Is there a gap in a qutrit chain with the moves 01 ↔ 02 ↔ 11 and 12 ↔ 22?

Each site of an infinite chain has the states |0⟩, |1⟩, |2⟩, and H = Σhᵢ, where hᵢ acts on 2 consecutive sites as P₁ + 3P₂, with orthogonal projectors on
P₁: 3|01⟩ − |02⟩ − |11⟩
P₂: 2|12⟩ − 3|22⟩
Bound Δ, the infimum of the positive spectrum over all finite defects and domain walls between zero-energy states.

All bounds are rounded outwards (lower ones down, upper ones up). The percentage after “at least” comes from the printed bounds, and is rounded down.

Up to period 3, the repeating pattern on which no term acts is 0.

Upper bounds. H maps a finite defect in such patterns only to other shapes and positions of it, and any positive level among these is at least Δ. A search of hundreds of defects for low levels gave this example:
- …000 12012 000… reaches more than 1000 shapes. Keeping 3, 10, 40, 200, 1000 of them, always adding the narrowest neighbour (widths up to 5, 5, 5, 7, 8), and minimizing ⟨H²⟩/⟨H⟩, which ignores zero modes, gives Δ ≤ 3.02, 0.509, 0.0678, 0.0291, 0.0199.

On 3 sites, h₁+h₂ splits the strings on which it acts into connected classes:
001 002 011 021 101 102 111: [[9,−3,−3,0,0,0,0], [−3,1,1,0,0,0,0], [−3,1,10,−3,0,0,−3], [0,0,−3,1,0,0,1], [0,0,0,0,9,−3,−3], [0,0,0,0,−3,1,1], [0,0,−3,1,−3,1,2]]/11, characteristic polynomial x⁴(x − 1)(121x² − 242x + 111), eigenvalues 0 (×4), (11 − √10)/11, 1, (11 + √10)/11
010 020 110 (and 1 more with this spectrum): [[9,−3,−3], [−3,1,1], [−3,1,1]]/11, eigenvalues 0 (×2), 1
012 022 112 122 212 222: [[249,−237,−39,0,0,0], [−237,310,13,0,0,0], [−39,13,145,−198,0,0], [0,0,−198,429,0,−198], [0,0,0,0,132,−198], [0,0,0,−198,−198,594]]/143, eigenvalues 0, 0.289, 0.551, 3, 3.66, …
120 220 (and 1 more with this spectrum): [[12,−18], [−18,27]]/13, eigenvalues 0, 3

Lower bounds. Let εₘ be the least nonzero level of m consecutive terms with open ends. Terms more than 1 apart commute, so their products are ≥ 0, and ‖h‖ ≤ 3. Squaring the block and adding its translates, as Knabe did, then gives Δ ≥ (mεₘ − 3)/(m − 1), which no length below makes positive. A semidefinite program also looks for a γ for which H² − γH splits into positive m-term pieces and positive distant products, so Δ ≥ γ.
m | largest matrix | εₘ ≥ | in the class of | unknowns in the program | γ | seconds
2 | 7 | 0.2891 | 012 | 2 | fails (≈ −2.0) | 0.02
3 | 18 | 0.1064 | 0012 | 25 | fails (≈ −0.34) | 0.05
4 | 54 | 0.0537 | 00012 | 254 | fails (≈ −0.15) | 0.2
5 | 162 | 0.0318 | 000012 | 2399 | fails (≈ −0.065) | 6

So Δ ≤ 0.0199, and none of these lower bounds is positive. The level ε₅ exceeds Δ by at least 59%.